Quantum free energy of a crystal with the half-Heusler structure at T = 1/10

An infinite crystal has lattice vectors (0, 2, 2), (2, 0, 2) and (2, 2, 0), with A of mass 1 at (0, 0, 0), B of mass 4 at (1, 1, 1) and C of mass 6 at (2, 2, 2). Each pair along a unit vector n has energy ½κ(n·(u − u′))² in its displacements, with κ = 3 at distance √3 and κ = 1 at distance 2. With ħ and Boltzmann's constant 1, bound W, the excess of the quantum over the classical free energy per mode.

Bounds are rounded outwards (lower ones down, upper ones up), and the gaps between them come from the printed numbers.

W is the mean of g = T ln(sinh y/y), y = 5√x, over the eigenvalues x = ω² of D, the matrix of force constants with each row divided by the mass of its site. As a sum of T ln(1 + x/ν²) over Matsubara frequencies ν, g(x) has derivatives of alternating sign. Since (a − b)² ≤ 2a² + 2b² for each spring, x is at most twice the highest ω² of one atom with the rest clamped, so x ≤ 12.

Site A has four springs of 3 to mass 4 and six springs of 1 to mass 6, so its own block of D has eigenvalues 6, 6, 6 and it adds to tr D² 3×6² + 4×9/4 + 6×1/6 = 118.
Site B has four springs of 3 to mass 6 and four springs of 3 to mass 1, so its own block of D has eigenvalues 2, 2, 2 and it adds to tr D² 3×2² + 4×3/8 + 4×9/4 = 45/2.
Site C has four springs of 3 to mass 4 and six springs of 1 to mass 1, so its own block of D has eigenvalues 1, 1, 1 and it adds to tr D² 3×1² + 4×3/8 + 6×1/6 = 11/2.

For k = 0, 1, …, the moments mₖ = ⟨xᵏ⟩ begin 1, 3, 146/9, 619/6, 5479/8, 1989451/432, 40324537/1296, 546252041/2592. The means of (12 − x)xᵏ begin 9, 178/9, 183/2, 4425/8, 1560941/432, 31295699/1296.

A Gauss, Radau or Lobatto rule replaces the spectrum by a few weighted nodes with the same moments up to order K, fixing none, one or both ends of x's range as nodes. The others are the roots of a polynomial that is orthogonal under the weight which vanishes at those ends. The rule integrates a Hermite interpolant of g, whose remainder has one sign, so rules with a node at 0 give lower bounds and the others upper bounds.
K = 1: Lobatto gives (3/4) g(0) + (1/4) g(12), so W ≥ 0.344.
   Gauss gives g(3), so W ≤ 0.581.
K = 2: Radau gives (65/146) g(0) + (81/146) g(146/27), so W ≥ 0.470.
   Radau gives (729/794) g(178/81) + (65/794) g(12) ≈ 0.433 + 0.113, so W ≤ 0.546.
K = 3: Lobatto gives 0.39375 g(0) + 0.57977 g(1647/356) + 0.026480 g(12) ≈ 0 + 0.446 + 0.036, so W ≥ 0.482.
   Gauss, from the roots of 1170x² − 8829x + 7507, gives 0.6382 g(0.9767) + 0.3618 g(6.569) ≈ 0.1692 + 0.3463, so W ≤ 0.516.
K = 4: Radau, from the roots of 30028x² − 246909x + 302508, gives 0.1617 g(0) + 0.5046 g(1.498) + 0.3337 g(6.724) ≈ 0 + 0.1824 + 0.3240, so W ≥ 0.5064.
   Radau, from the roots of 280156x² − 2053161x + 1663632, gives 0.6243 g(0.9277) + 0.37293 g(6.4009) + 0.002816 g(12) ≈ 0.1592 + 0.3513 + 0.0039, so W ≤ 0.5144.
K = 5: Lobatto, from the roots of x² − 8.1220x + 9.6087, gives 0.1504 g(0) + 0.510946 g(1.43745) + 0.33829 g(6.6846) + 0.0003499 g(12) ≈ 0 + 0.17938 + 0.32729 + 0.00048, so W ≥ 0.5071.
   Gauss, from the roots of 10562808x³ − 100057464x² + 206047071x − 84716489, gives 0.40551 g(0.54906) + 0.27013 g(2.1596) + 0.32436 g(6.7640) ≈ 0.0690 + 0.1259 + 0.3161, so W ≤ 0.5110.

Gaps are relative to the last row's midpoint, W ≈ 0.510, and some odd K are skipped.
K | W ≥ | W ≤ | gap/W
6 | 0.5087 | 0.5107 | 0.39%
7 | 0.5090 | 0.5104 | 0.27%
8 | 0.50992 | 0.51028 | 0.071%
10 | 0.510062 | 0.510133 | 0.014%
12 | 0.510087 | 0.510115 | 0.0055%
These rules and 12 exact moments took 1 s. The Wigner–Kirkwood series begins 5/4 − 1825/324 + 386875/6804 − 17121875/24192 ≈ −655.3, with growing terms. Over a range of T, K = 8 gives:
T | W ≥ | W ≤
2/5 | 0.256371 | 0.256372
1/5 | 0.387957 | 0.387972
1/10 | 0.50992 | 0.51028
1/20 | 0.6032 | 0.6048
1/40 | 0.6665 | 0.6694

Doubling the mass of every B changes the moments to 1, 8/3, 253/18, 517/6, 52213/96, …, and K = 12 then gives 0.459685 ≤ W′ ≤ 0.459697. The reduced isotopic partition-function ratio r per B has ln r = 9(W − W′)/T, so 4.5351 ≤ ln r ≤ 4.5387, where Bigeleisen and Mayer's first-order formula gives 12.5.